# Second-order perturbation theory made rigorous with dressed annihilators: one C–O σ bond and three lone pairs of the molecule CN1N=C1O

The molecule C₂H₄N₂O (SMILES CN1N=C1O, with its heavy atoms numbered from the left). Bond lengths in Å: C4–O 1.30. We keep 8 electrons in 5 delocalized RHF/6-31G* orbitals, named by their main parts, and freeze the other 30. Filled in the mean field: 1 = σ(C4–O) + sp(O), 2 = σ(C4–O) − sp(O), 3 = sp(N3), 4 = p(O). Empty: 5 = σ*(C4–O).

H = Σ h_pq E_pq + ½ Σ (pq|rs) (E_pq E_rs − δ_qr E_ps), where E_pq = a†_p↑ a_q↑ + a†_p↓ a_q↓. It is defined by these rounded integrals, in units of 10 millihartree, with h_pq = h_qp and (pq|rs) = (qp|rs) = (rs|pq). Any others are zero.
h11 = −507, h22 = −429, h33 = −272, h44 = −428, h55 = −339, h12 = 2, h13 = −1, h15 = 57, h23 = −38, h24 = 1, h25 = 16, h34 = −4, h35 = 5
(11|11) = 85, (11|22) = 65, (11|33) = 24, (11|44) = 68, (11|55) = 72, (22|22) = 70, (22|33) = 25, (22|44) = 64, (22|55) = 57, (33|33) = 70, (33|44) = 22, (33|55) = 28, (44|44) = 73, (44|55) = 59, (55|55) = 71
(12|12) = 10, (13|13) = 1, (14|14) = 10, (15|15) = 14, (23|23) = 6, (24|24) = 4, (25|25) = 7, (35|35) = 1, (45|45) = 3
(11|12) = 3, (11|13) = 1, (11|15) = −13, (11|23) = 10, (11|34) = 1, (22|12) = −6, (22|13) = −1, (22|15) = −10, (22|23) = 12, (22|25) = −6, (22|34) = 1, (22|35) = −2, (33|12) = 2, (33|15) = 2, (33|23) = −11, (33|25) = 2, (33|34) = −1, (33|35) = 1, (44|12) = −3, (44|15) = −14, (44|23) = 10, (44|25) = −5, (44|34) = 1, (44|35) = −2, (55|12) = 7, (55|13) = 2, (55|15) = −5, (55|23) = 7, (55|25) = 2, (55|34) = 1
(12|13) = 2, (12|15) = 3, (12|23) = −2, (12|25) = 3, (12|35) = 1, (13|15) = 1, (13|25) = 1, (14|24) = −3, (14|34) = −1, (14|45) = −3, (15|23) = −3, (15|25) = 6, (15|35) = 2, (23|25) = −2, (23|34) = 1, (23|35) = −1, (24|34) = 1, (25|35) = 2

Proved bounds are rounded outwards, and the gaps between them come from the printed numbers. Means, estimates and other approximate numbers below are rounded one at a time, so a list of them can miss its exact total in the last digit, and one that shows as zero may just be small.

The aim is to bound the lowest energy E of 8 electrons from below. The plan, which follows Hastings, is to square operators that annihilate the ground state to first order in the repulsion. Write E12 for E_pq with p = 1 and q = 2, n1 = E11, T12 = E12 + E21, a1 = a_1↑ and |A|² = A†A.

## Normal order about the mean field

The mean-field determinant Φ = |22220⟩ has the energy −1964, which is worked out below. Let i and j run over its filled orbitals and a and b over its empty ones, and count holes and excited electrons by x1 = 2 − n1, x2 = 2 − n2, x3 = 2 − n3, x4 = 2 − n4 and x5 = n5. Then
H = −1964 + F + V + V† + W,
where V = ½ Σ (ia|jb) E_ai E_bj excites two electrons:
V = 7 E51² + 6 E51E52 + 2 E51E53 + 3.5 E52² + 2 E52E53 + 0.5 E53² + 1.5 E54²
W is the rest of the repulsion, written with operators X_pq (p ≤ q) that give zero on Φ: the de-excitations E_ia, the T_ij and T_ab, and δn_p, which is n_p less its value in Φ. It is Σ (pq|rs) X_pq† X_rs, with a factor ½ on each term in which neither X is a de-excitation. That leaves a one-electron operator F. It is the Fock operator, measured from Φ,
129 x1 + 71 x2 + 67 x3 + 61 x4 + 68 x5 + T13 + 2 T25 − T35
less the self-repulsion that W gives to a single hole or excited electron, which is ½ Σ_k (ik|kj) or ½ Σ_c (ac|cb), summed over the orbitals on its own side:
F = 76 x1 + 26 x2 + 28.5 x3 + 17.5 x4 + 32.5 x5 − 3 T12 + 2 T23 + 0.5 T24 + 2 T25 − T35

## A trial state

H is small enough to diagonalize numerically, so we use the ground state and its energy to choose a short trial state, allowing up to seven configurations and 26 determinants in all. For an upper bound, mix these configurations, where |↑↓222⟩ means a†_1↑ a†_2↓ a†_3↑ a†_3↓ a†_4↑ a†_4↓ a†_5↑ a†_5↓ acting on the vacuum, and so on:
φ1 = |22220⟩
φ2 = |02222⟩
φ3 = |↑↓222⟩ − |↓↑222⟩
φ4 = |20222⟩
φ5 = |2↑22↓⟩ − |2↓22↑⟩
φ6 = |2↑↓22⟩ − |2↓↑22⟩
φ7 = |↑2↓22⟩ − |↓2↑22⟩
The determinant |22220⟩ has the energy −2·507 − 2·429 − 2·272 − 2·428 + 85 + 70 + 70 + 73 + 4·65 + 4·24 + 4·68 + 4·25 + 4·64 + 4·22 − 2·10 − 2·1 − 2·10 − 2·6 − 2·4 = −1964. By the Slater–Condon rules, the lower triangle of ⟨φi|H + 1964|φj⟩ is
φ1: 0
φ2: 14, 290
φ3: −12, 10, 490
φ4: 7, 10, 28, 205
φ5: 4, −6, −4, 20, 192
φ6: −4, −4, −12, 0, −6, 428
φ7: −4, 4, 0, 4, −4, −12, 486
Take ψ = 100 φ1 − 5 φ2 + 3 φ3 − 3 φ4 − 2 φ5 + φ6 + φ7. Then ⟨ψ|H + 1964|ψ⟩ = −13829 and ⟨ψ|ψ⟩ = 10064, so E ≤ −1964 − 13829/10064 ≤ −1965.37.

For comparison, second-order perturbation theory lowers the energy by Σ (ia|jb)(2 (ia|jb) − (ib|ja))/(ε_a + ε_b − ε_i − ε_j). With the diagonal of the Fock matrix as ε, and one term for each set of orbitals, that is 196/394 + 72/336 + 8/332 + 49/278 + 8/274 + 1/270 + 9/258 ≈ 0.98. It is an estimate, and not a bound in either direction.

## Dropping the rest of the repulsion

W gives zero on Φ, so dropping it costs nothing at first order. But it has to be nonnegative, and the factor ½, or the rounding of the integrals, can spoil that. Here T24² has the coefficient 2, T34² has 0 and each of their cross terms 0.5, whose square is more than the product. Add a little of some |X|², and pay for that out of F, using |E_ia|² ≤ x_i + x_a, δn_p² ≤ 2 x_p, and T_pq² ≤ 2 x_p + 2 x_q for two filled or two empty orbitals. Where W has some to spare, it can give to F instead, because an integer q has q² ≥ ±q. We tune these amounts numerically for the best bound, together with the weights of the squares in the next section.

Since the δn add up to zero, δn5 can be eliminated, and an exact Cholesky factorization of the coefficients then shows that
W + 2 δn1² + δn2² + 0.8 δn4² + 0.3 T13² + 0.3 T23² + 0.8 T34² + 0.5|E35|² − 0.6 δn5² − 0.5(δn1 + δn5)² ≥ 0.
Use (δn1 + δn5)² ≥ −x1 + x5. The terms after W are at most 5.1 x1 + 2.6 x2 + 3.3 x3 + 3.2 x4 − 0.6 x5, which comes out of F.

## Dressing the annihilators

To first order the ground state is (1 − ½ Σ t_iajb E_ai E_bj) Φ, for some amplitudes t. To that order it is annihilated by a_a + θ_a and by a_i† + θ_i, where
θ_a = Σ t_iajb a_i E_bj (summed over i, j, b) and θ_i = −Σ t_iajb a_a† E_bj (summed over a, j, b).
Square each of these with a weight w_p, and add its partner w_p |θ_p†|², and the same for spin down. The squares contain w_p x_p, which comes out of F. Their cross terms add up to exactly V + V† if
t_iajb = (ia|jb)/(w_i + w_a + w_j + w_b).
What remains is the anticommutator w_p (θ†θ + θθ†), in which the partner has cancelled the terms with six fermion operators. To bound it, expand θ = Σ c_m m, where each m is a different product of three operators that create holes or excited electrons. Each m†m + mm† is at most 1. If m and m′ have no factor in common, m† anticommutes with m′. If they share one or two factors, their cross terms are at most ½ |c c′| or |c c′| times the number of holes and excited electrons in the spin orbitals that they don't share.

The constants add up to the second-order formula with w_a in place of ε_a and −w_i in place of ε_i, so the weights should be as large as F allows. Its coefficients of x, after paying for W, are (70.9, 23.4, 25.2, 14.3, 33.1). There are as many holes as excited electrons, so a chemical potential can move any amount from one side to the other. Only the sums w_i + w_a matter, and the tightest limit is about w4 + w5 ≤ 47.4. It can be worth exceeding a limit, but then the leftover one-electron operator goes negative, and that is paid for below. To avoid that, some must also be kept back for the cross terms, and a term b T_pq between two filled or two empty orbitals needs the amounts kept back from them to have a product of about b² or more. We alternate between tuning and adjusting what is kept back for the cross terms, and stop after three adjustments. Tuning the weights numerically, together with the changes to W, gives
w1 = 81, w2 = 17, w3 = 17, w4 = 27, w5 = 17
The second-order formula then gives 196/196 + 72/132 + 8/132 + 49/68 + 8/68 + 1/68 + 9/88 ≈ 2.56.
With Σ for the sum over the two spins, and rounding up,
θ1 = −(14/196) a5†E51 − (6/132) a5†E52 − (2/132) a5†E53
81 Σ (θ1†θ1 + θ1θ1†) ≤ 1.2 + 0.36 x1 + 0.32 x2 + 0.15 x3
θ2 = −(6/132) a5†E51 − (7/68) a5†E52 − (2/68) a5†E53
17 Σ (θ2†θ2 + θ2θ2†) ≤ 0.46 + 0.11 x1 + 0.14 x2 + 0.08 x3
θ3 = −(2/132) a5†E51 − (2/68) a5†E52 − (1/68) a5†E53
17 Σ (θ3†θ3 + θ3θ3†) ≤ 0.05 + 0.02 x1 + 0.02 x2 + 0.02 x3
θ4 = −(3/88) a5†E54
27 Σ (θ4†θ4 + θ4θ4†) ≤ 0.07
θ5 = (14/196) a1E51 + (6/132) a1E52 + (2/132) a1E53 + (6/132) a2E51 + (7/68) a2E52 + (2/68) a2E53 + (2/132) a3E51 + (2/68) a3E52 + (1/68) a3E53 + (3/88) a4E54
17 Σ (θ5†θ5 + θ5θ5†) ≤ 0.8 + 0.8 x1 + 0.9 x2 + 0.47 x3 + 0.22 x4

Subtracting all this leaves the one-electron operator
−11.39 x1 + 5.02 x2 + 7.48 x3 − 12.92 x4 + 16.1 x5 − 3 T12 + 2 T23 + 0.5 T24 + 2 T25 − T35
It is zero in Φ. Filling the lowest eigenvectors of its matrix, with their eigenvalues bounded in exact arithmetic, shows that it is never below −0.47. Hence
E ≥ −1964 − 1.2 − 0.46 − 0.05 − 0.07 − 0.8 − 0.47 = −1967.05

The lower bound is at most 1.68 below the upper bound. Evaluating each nonnegative part in ψ shows where that slack lies.

| part | slack |
| --- | --- |
| the squares of the dressed operators | 0.71 |
| their partners | 0.01 |
| the bounds on the anticommutators | 0.04 |
| the dropped W, and the bounds on the terms added to it | 0.43 |
| the leftover one-electron operator | 0.48 |
| rounding of the total and of the rows above | 0.01 |

We also tried keeping parts of |E15|² and |E25|² back from W and dressing them too, but tuning showed that little or nothing is worth keeping, so we stay with the simpler proof. For such a try we roughly estimate each de-excitation's gain, and take up to four, in the order of their orbitals, from those whose estimates are over 8% of the largest.

## Result

So −1967.05 ≤ E ≤ −1965.37 is proved for this Hamiltonian. The window is 1.68 wide (about 17 millihartree), against the 1.37 by which the upper bound lies below the mean-field determinant. Diagonalizing in floating point gives E ≈ −1965.44, which isn't part of the proof.

# The same method for two C–C σ bonds and one lone pair of the molecule CC1CC1N with its C1–C2 bond stretched to 2.55 Å

The molecule C₄H₉N (SMILES CC1CC1N, with its heavy atoms numbered from the left), with its C1–C2 bond stretched from 1.51 to 2.55 Å. Bond lengths in Å: C3–C4 1.50. We keep 6 electrons in 5 localized RHF/6-31G orbitals, and freeze the other 34. Filled in the mean field: 1 = σ(C3–C4), 2 = sp(N), 3 = σ(C1–C2). Empty: 4 = σ*(C1–C2), 5 = σ*(C3–C4).

H = Σ h_pq E_pq + ½ Σ (pq|rs) (E_pq E_rs − δ_qr E_ps), where E_pq = a†_p↑ a_q↑ + a†_p↓ a_q↓. It is defined by these rounded integrals, in millihartree, with h_pq = h_qp and (pq|rs) = (qp|rs) = (rs|pq). Any others are zero.
h11 = −2307, h22 = −1970, h33 = −1530, h44 = −1342, h55 = −1440, h12 = −19, h13 = 75, h14 = 32, h15 = 92, h23 = −32, h24 = −17, h25 = −5, h34 = 189, h35 = −4, h45 = −8
(11|11) = 656, (11|22) = 261, (11|33) = 222, (11|44) = 235, (11|55) = 606, (22|22) = 708, (22|33) = 144, (22|44) = 151, (22|55) = 263, (33|33) = 447, (33|44) = 447, (33|55) = 222, (44|44) = 481, (44|55) = 234, (55|55) = 608
(12|12) = 1, (13|13) = 3, (14|14) = 6, (15|15) = 151, (23|23) = 1, (24|24) = 3, (25|25) = 2, (34|34) = 160, (35|35) = 1, (45|45) = 2
(11|12) = −6, (11|13) = −20, (11|14) = −34, (11|15) = −5, (11|23) = 7, (11|24) = 3, (11|25) = −8, (11|34) = −60, (11|35) = 2, (11|45) = −1, (22|12) = 4, (22|13) = −5, (22|14) = −11, (22|15) = −43, (22|23) = 2, (22|24) = 35, (22|25) = 21, (22|34) = −30, (22|45) = 7, (33|12) = −2, (33|13) = 2, (33|14) = 20, (33|23) = −1, (33|24) = −17, (33|25) = −3, (33|34) = −9, (33|35) = −1, (44|12) = −2, (44|13) = 1, (44|14) = 21, (44|23) = −1, (44|24) = −17, (44|25) = −3, (44|34) = −11, (44|35) = −1, (55|12) = −5, (55|13) = −18, (55|14) = −30, (55|15) = −7, (55|23) = 7, (55|24) = 3, (55|25) = −8, (55|34) = −60, (55|35) = 2
(12|15) = −5, (12|45) = 1, (13|14) = 1, (13|15) = 1, (13|23) = −1, (13|24) = −1, (13|34) = 15, (14|23) = −1, (14|24) = −2, (14|34) = 5, (15|23) = −2, (15|24) = −1, (15|25) = −3, (15|35) = −3, (15|45) = −14, (23|34) = −10, (24|25) = 2, (24|34) = −3, (25|34) = 1, (34|45) = −1

The aim is to bound the lowest energy E of 6 electrons from below.

## Normal order about the mean field

The mean-field determinant Φ = |22200⟩ has the energy −7305, which is worked out below. Let i and j run over its filled orbitals and a and b over its empty ones, and count holes and excited electrons by x1 = 2 − n1, x2 = 2 − n2, x3 = 2 − n3, x4 = n4 and x5 = n5. Then
H = −7305 + F + V + V† + W,
where V = ½ Σ (ia|jb) E_ai E_bj excites two electrons:
V = 3 E41² − 2 E41E42 + 5 E41E43 + 75.5 E51² − E51E42 − 3 E51E52 − 3 E51E53 + 1.5 E42² + 2 E42E52 − 3 E42E43 + E52² + E52E43 + 80 E43² + 0.5 E53²
W is the rest of the repulsion, written with operators X_pq (p ≤ q) that give zero on Φ: the de-excitations E_ia, the T_ij and T_ab, and δn_p, which is n_p less its value in Φ. That leaves a one-electron operator F. It is the Fock operator, measured from Φ,
689 x1 + 454 x2 + 355 x3 + 155 x4 + 588 x5 − 24 T12 + 47 T13 + T14 + T15 − 17 T23 − T25 − T34 − 2 T35 + 2 T45
less the self-repulsion that W gives to a single hole or excited electron, which is ½ Σ_k (ik|kj) or ½ Σ_c (ac|cb), summed over the orbitals on its own side:
F = 359 x1 + 99 x2 + 129.5 x3 − 86.5 x4 + 283 x5 − 25.5 T12 + 38 T13 + T14 + T15 − 16.5 T23 − T25 − T34 − 2 T35 + 2 T45

## A trial state

H is small enough to diagonalize numerically, so we use the ground state and its energy to choose a short trial state, allowing up to seven configurations and 26 determinants in all. For an upper bound, mix these configurations, where |↑2↓20⟩ means a†_1↑ a†_2↑ a†_2↓ a†_3↓ a†_4↑ a†_4↓ acting on the vacuum, and so on:
φ1 = |22200⟩
φ2 = |22020⟩
φ3 = |02202⟩
φ4 = |02022⟩
φ5 = |↑2↓20⟩ − |↓2↑20⟩
The determinant |22200⟩ has the energy −2·2307 − 2·1970 − 2·1530 + 656 + 708 + 447 + 4·261 + 4·222 + 4·144 − 2·1 − 2·3 − 2·1 = −7305. By the Slater–Condon rules, the lower triangle of ⟨φi|H + 7305|φj⟩ is
φ1: 0
φ2: 160, 480
φ3: 151, 0, 1696
φ4: 0, 151, 160, 2176
φ5: −10, 84, 0, −6, 1724
Take ψ = 100 φ1 − 31 φ2 − 9 φ3 + 3 φ4 + 2 φ5. Then ⟨ψ|H + 7305|ψ⟩ = −689878 and ⟨ψ|ψ⟩ = 11059, so E ≤ −7305 − 689878/11059 ≤ −7367.3.

For comparison, second-order perturbation theory lowers the energy by Σ (ia|jb)(2 (ia|jb) − (ib|ja))/(ε_a + ε_b − ε_i − ε_j). With the diagonal of the Fock matrix as ε, and one term for each set of orbitals, that is 36/1688 + 8/1453 + 4/1886 + 50/1354 + 22801/2554 + 18/2319 + 18/2220 + 9/1218 + 8/1651 + 18/1119 + 4/1552 + 4/2084 + 25600/1020 + 1/1886 ≈ 34.1.

## Dropping the rest of the repulsion

W gives zero on Φ, so dropping it costs nothing at first order. But it has to be nonnegative, and the factor ½, or the rounding of the integrals, can spoil that. Here δn2² has the coefficient 354, |E24|² has 3 and each of their cross terms 35, whose square is more than the product. Add a little of some |X|², and pay for that out of F, using |E_ia|² ≤ x_i + x_a, δn_p² ≤ 2 x_p, and T_pq² ≤ 2 x_p + 2 x_q for two filled or two empty orbitals. Where W has some to spare, it can give to F instead, because an integer q has q² ≥ ±q.

Since the δn add up to zero, δn5 can be eliminated, and an exact Cholesky factorization of the coefficients then shows that
W + T12² + T13² + 6|E14|² + 2 T23² + 8|E24|² + 7|E25|² + T45² − 60 δn2² − 8 δn3² − 8 δn4² − 18 δn5² ≥ 0.
The terms after W are at most 10 x1 − 39 x2 − 2 x3 + 8 x4 − 9 x5, which comes out of F.

## Dressing the annihilators

The constants add up to the second-order formula with w_a in place of ε_a and −w_i in place of ε_i, so the weights should be as large as F allows. Its coefficients of x, after paying for W, are (349, 138, 131.5, −94.5, 292). Only the sums w_i + w_a matter, and the tightest limit is about w3 + w4 ≤ 37. It can be worth exceeding a limit, but then the leftover one-electron operator goes negative, and that is paid for below. Tuning the weights numerically, together with the changes to W, gives
w1 = 72, w2 = 3, w3 = 79, w4 = 3, w5 = 378
The second-order formula then gives 36/150 + 8/81 + 4/456 + 50/157 + 22801/900 + 18/831 + 18/907 + 9/12 + 8/387 + 18/88 + 4/463 + 4/762 + 25600/164 + 1/914 ≈ 183.1.
With Σ for the sum over the two spins, and rounding up,
θ1 = −(6/150) a4†E41 + (2/81) a4†E42 − (5/157) a4†E43 − (151/900) a5†E51 + (1/456) a5†E42 + (3/831) a5†E52 + (3/907) a5†E53
72 Σ (θ1†θ1 + θ1θ1†) ≤ 4.6 + 0.3 x1 + 0.3 x2 + 0.2 x3 + 0.6 x4 + 0.6 x5
θ2 = (2/81) a4†E41 + (1/456) a4†E51 − (3/12) a4†E42 − (2/387) a4†E52 + (3/88) a4†E43 + (3/831) a5†E51 − (2/387) a5†E42 − (2/762) a5†E52 − (1/463) a5†E43
3 Σ (θ2†θ2 + θ2θ2†) ≤ 0.4 + 0.1 x1 + 0.1 x2 + 0.1 x3 + 0.1 x4 + 0.1 x5
θ3 = −(5/157) a4†E41 + (3/88) a4†E42 − (1/463) a4†E52 − (160/164) a4†E43 + (3/907) a5†E51 − (1/914) a5†E53
79 Σ (θ3†θ3 + θ3θ3†) ≤ 150.8 + 2.6 x1 + 2.9 x2 + 5.3 x3 + 0.3 x4 + 0.3 x5
θ4 = (6/150) a1E41 − (2/81) a1E42 + (5/157) a1E43 − (2/81) a2E41 − (1/456) a2E51 + (3/12) a2E42 + (2/387) a2E52 − (3/88) a2E43 + (5/157) a3E41 − (3/88) a3E42 + (1/463) a3E52 + (160/164) a3E43
3 Σ (θ4†θ4 + θ4θ4†) ≤ 6.2 + 0.6 x1 + 1.3 x2 + 1.6 x3 + 0.1 x4 + 0.1 x5
θ5 = (151/900) a1E51 − (1/456) a1E42 − (3/831) a1E52 − (3/907) a1E53 − (3/831) a2E51 + (2/387) a2E42 + (2/762) a2E52 + (1/463) a2E43 − (3/907) a3E51 + (1/914) a3E53
378 Σ (θ5†θ5 + θ5θ5†) ≤ 21.4 + 1.4 x1 + 0.9 x2 + 0.6 x3 + 0.2 x4 + 0.2 x5

Subtracting all this leaves the one-electron operator
272 x1 + 129.5 x2 + 44.7 x3 − 98.8 x4 − 87.3 x5 − 25.5 T12 + 38 T13 + T14 + T15 − 16.5 T23 − T25 − T34 − 2 T35 + 2 T45
It is zero in Φ. Filling the lowest eigenvectors of its matrix, with their eigenvalues bounded in exact arithmetic, shows that it is never below −130.3. Hence
E ≥ −7305 − 4.6 − 0.4 − 150.8 − 6.2 − 21.4 − 130.3 = −7618.7

The lower bound is at most 251.4 below the upper bound.

| part | slack |
| --- | --- |
| the squares of the dressed operators | 72.8 |
| their partners | 14.0 |
| the bounds on the anticommutators | 2.1 |
| the dropped W, and the bounds on the terms added to it | 39.3 |
| the leftover one-electron operator | 123.0 |
| rounding of the total and of the rows above | 0.2 |

## Dressing the de-excitations too

The squares would vanish on the ground state, to first order, if their amplitudes were right. But moving the pair from 3 to 4 has t ≈ 0.98, against 0.31 in ψ, because its denominator is too small. The dropped W contains (ia|ia) |E_ia|², which repels the state in which both electrons have moved from i to a. So keep a part k |E_ia|² back from W, and dress it as well. Between the occupations (2, 0) and (0, 2) of i and a, |E_ia|² + t (E_ai² + E_ia²) + 2t² is at least the square 2 (t, 1)ᵀ(t, 1), and elsewhere it is nonnegative. That adds 2k to the denominator D = 2 w_i + 2 w_a of this one amplitude. If all of K = (ia|ia) could be kept, the gain would be K²/D − K²/(D + 2K).

| i → a | K | D | estimated gain |
| --- | --- | --- | --- |
| 1 → 4 | 6 | 150 | 0.0 |
| 1 → 5 | 151 | 900 | 6.4 |
| 2 → 4 | 3 | 12 | 0.3 |
| 2 → 5 | 2 | 762 | 0.0 |
| 3 → 4 | 160 | 164 | 103.2 |
| 3 → 5 | 1 | 914 | 0.0 |

But the more is kept, the more it costs to keep the rest of W nonnegative. In this step we consider only the de-excitations whose estimated gains are over 8% of the largest, and at most the first four of those. Try it for 3 → 4. Tuning everything again gives k = 105 for 3 → 4.

Since the δn add up to zero, δn5 can be eliminated, and an exact Cholesky factorization of the coefficients then shows that
W − 105|E34|² + T12² + 7 T13² + 8|E14|² + 5 T23² + 10|E24|² + 10|E25|² + 2 T45² − 3 δn1² − 123 δn2² − 4 δn3² − 11 δn4² − 14 δn5² ≥ 0.
Apart from those kept back, the terms after W are at most 21 x1 − 91 x2 + 20 x3 + 11 x4, which comes out of F.

The weights from the same tuning are
w1 = 48, w2 = 12, w3 = 1, w4 = 1, w5 = 370
for which the second-order formula gives 36/98 + 8/62 + 4/431 + 50/51 + 22801/836 + 18/800 + 18/789 + 9/26 + 8/395 + 18/15 + 4/384 + 4/764 + 25600/214 + 1/742 ≈ 150.0.
With the new denominators in the θ,
48 Σ (θ1†θ1 + θ1θ1†) ≤ 4.6 + 0.5 x1 + 0.4 x2 + 0.5 x3 + 0.6 x4 + 0.6 x5
12 Σ (θ2†θ2 + θ2θ2†) ≤ 1.4 + 0.2 x1 + 0.4 x2 + 0.4 x3 + 0.1 x4 + 0.1 x5
1 Σ (θ3†θ3 + θ3θ3†) ≤ 1.3 + 0.1 x1 + 0.2 x2 + 0.3 x3 + 0.1 x4 + 0.1 x5
1 Σ (θ4†θ4 + θ4θ4†) ≤ 1.4 + 0.4 x1 + 0.7 x2 + 0.9 x3 + 0.1 x4 + 0.1 x5
370 Σ (θ5†θ5 + θ5θ5†) ≤ 24.3 + 1.5 x1 + x2 + 0.7 x3 + 0.3 x4 + 0.2 x5
105 (|E34|² + (160/214)(E43² + E34²)) ≥ −117.4

Subtracting all this leaves the one-electron operator
287.3 x1 + 175.3 x2 + 105.7 x3 − 99.7 x4 − 88.1 x5 − 25.5 T12 + 38 T13 + T14 + T15 − 16.5 T23 − T25 − T34 − 2 T35 + 2 T45
It is zero in Φ. Filling the lowest eigenvectors of its matrix, with their eigenvalues bounded in exact arithmetic, shows that it is never below −15.3. Hence
E ≥ −7305 − 4.6 − 1.4 − 1.3 − 1.4 − 24.3 − 117.4 − 15.3 = −7470.7

The lower bound is at most 103.4 below the upper bound.

| part | slack |
| --- | --- |
| the squares of the dressed operators | 9.9 |
| their partners | 0.6 |
| the bounds on the anticommutators | 1.2 |
| the dressed E34 | 47.1 |
| the dropped W, and the bounds on the terms added to it | 25.5 |
| the leftover one-electron operator | 18.9 |
| rounding of the total and of the rows above | 0.2 |

## Result

So −7470.7 ≤ E ≤ −7367.3 is proved for this Hamiltonian. The window is 103.4 millihartree wide, against the 62.3 by which the upper bound lies below the mean-field determinant. Diagonalizing in floating point gives E ≈ −7367.8, which isn't part of the proof.